Lowest level of a polyomino of 14 squares with free and repulsive walls

A B · · ·
C D E F G
H I J K ·
L M N · ·

In the union of these 14 unit squares, a particle has the energy ∫|∇ψ|² + ∮αψ², so that ∂ψ/∂n + αψ = 0 on the boundary. Here α = 3 along the left of ACHL and the right of B; and α = 0 (free, or Neumann) on every other wall. Bound the lowest eigenvalue λ, in the continuum. How does λ respond to a change of one wall?

Bounds are rounded outwards (lower ones down, upper ones up). Gaps come from the printed bounds.

A constant ψ gives λ ≤ (3×5)/14 = 15/14. Along a straight run of squares, the energy per unit probability is at least the lowest level of an interval with the same length and end coefficients.

direction | runs | length | α at the ends | level ≥
along x | AB | 2 | 3, 3 | 1.421
along x | CDEFG | 5 | 0, 3 | 0.086
along x | HIJK | 4 | 0, 3 | 0.131
along x | LMN | 3 | 0, 3 | 0.222
along y | ACHL, BDIM | 4 | 0, 0 | 0
along y | EJN | 3 | 0, 0 | 0
along y | FK | 2 | 0, 0 | 0
along y | G | 1 | 0, 0 | 0

No square's two runs are cheaper than C's, so slicing gives λ ≥ 0.086.

From above, try a piecewise bilinear ψ with these corner values:

 1  3  0  ·  ·  ·
 1  3  5 14 18 19
 1  5  9 14 17 19
 2  6 10 13 15  ·
 2  6 10 12  ·  ·

Summed over A to N, ∫|∇ψ|² = (24 + 64 + 64 + 112 + 334 + 76 + 16 + 102 + 102 + 100 + 52 + 96 + 96 + 40)/6 = 213 and ∫ψ² = (156 + 298 + 256 + 1144 + 4132 + 8968 + 11998 + 492 + 2076 + 4810 + 7858 + 624 + 2352 + 4576)/36 = 4145/3. The integral of ψ² is 50/3 where α = 3. So λ ≤ 789/4145 ≤ 0.1904.

Hersch's method gives each shared edge its own number p, and adds p∫ψ² over that edge to the energy on one side and −p∫ψ² on the other, which changes nothing in total. Each square then separates into intervals with these Robin coefficients at their ends (α at walls), and λ is at least the lowest square's level. The table gives each interval's two coefficients and its ground state, with rounded constants and coordinates measured within the square, and adds up the exact levels, each rounded down.

square | x ends: ground state | y ends: ground state | level ≥
A | (3, −0.489): sin(0.747x + 0.24) | (−0.353, 0): cosh(0.631(1−y)) | 0.558 − 0.399 = 0.159
B | (0.489, 3): sin(1.45(1−x) + 0.45) | (−1.229, 0): cosh(1.39(1−y)) | 2.094 − 1.936 = 0.158
C | (3, −0.667): sin(0.431x + 0.14) | (−0.281, 0.353): sinh(0.163(1−y) + 0.50) | 0.185 − 0.027 = 0.158
D | (0.667, −0.723): cosh(0.740x + 1.5) | (−0.11, 1.229): cos(0.841y + 0.13) | −0.549 + 0.706 = 0.157
E | (0.723, −0.287): sin(0.446x + 0.55) | (−0.04, 0): cosh(0.201(1−y)) | 0.199 − 0.041 = 0.158
F | (0.287, −0.168): cos(0.261x − 0.83) | (0.094, 0): cos(0.302(1−y)) | 0.068 + 0.091 = 0.159
G | (0.168, 0): cos(0.399(1−x)) | (0, 0): 1 | 0.159
H | (3, −0.765): sinh(0.186x + 0.062) | (−0.057, 0.281): cos(0.440y + 0.13) | −0.035 + 0.193 = 0.158
I | (0.765, −0.388): sin(0.267x + 0.34) | (−0.017, 0.11): cos(0.297y + 0.057) | 0.071 + 0.088 = 0.159
J | (0.388, −0.28): sinh(0.0249x + 0.064) | (0.123, 0.04): cos(0.399y − 0.30) | −0.001 + 0.159 = 0.158
K | (0.28, 0): cos(0.506(1−x)) | (0, −0.094): cosh(0.311y) | 0.255 − 0.098 = 0.157
L | (3, −0.704): sin(0.322x + 0.11) | (0, 0.057): cos(0.237y) | 0.103 + 0.055 = 0.158
M | (0.704, −0.319): sin(0.377x + 0.49) | (0, 0.017): cos(0.130y) | 0.142 + 0.016 = 0.158
N | (0.319, 0): cos(0.536(1−x)) | (0, −0.123): cosh(0.358y) | 0.287 − 0.129 = 0.158

Hence λ ≥ 0.157, set by D and K. Subdividing tightens this. Each row below uses the optimal p on its grid for the lower bound, and Rayleigh–Ritz with piecewise biquadratic functions for the upper one. Graded parts grow as 1:3:5:… from both ends.

parts per side | numbers p | functions | lower | upper | gap/upper | time
1 | 19 | 75 | 0.158 | 0.174 | 9.2% | 20 ms
2 equal | 94 | 261 | 0.1639 | 0.1708 | 4.0% | 30 ms
4 graded | 412 | 969 | 0.1675 | 0.1695 | 1.2% | 60 ms
8 graded | 1720 | 3729 | 0.16875 | 0.16927 | 0.31% | 0.2 s
16 graded | 7024 | 14625 | 0.16909 | 0.16924 | 0.089% | 0.9 s

With a single wall changed, the same two methods give these enclosures of λ, for seven of the ten walls.

wall | α | lower | upper
left of ACHL | 3 → 0 | 0.05830 | 0.05851
right of B | 3 → 0 | 0.1405 | 0.1407
bottom of LMN | 0 → ∞ | 0.2564 | 0.2568
bottom of G | 0 → ∞ | 0.3787 | 0.3854
right of N | 0 → ∞ | 0.2968 | 0.3039
right of K | 0 → ∞ | 0.4383 | 0.4457
right of G | 0 → ∞ | 0.3158 | 0.3162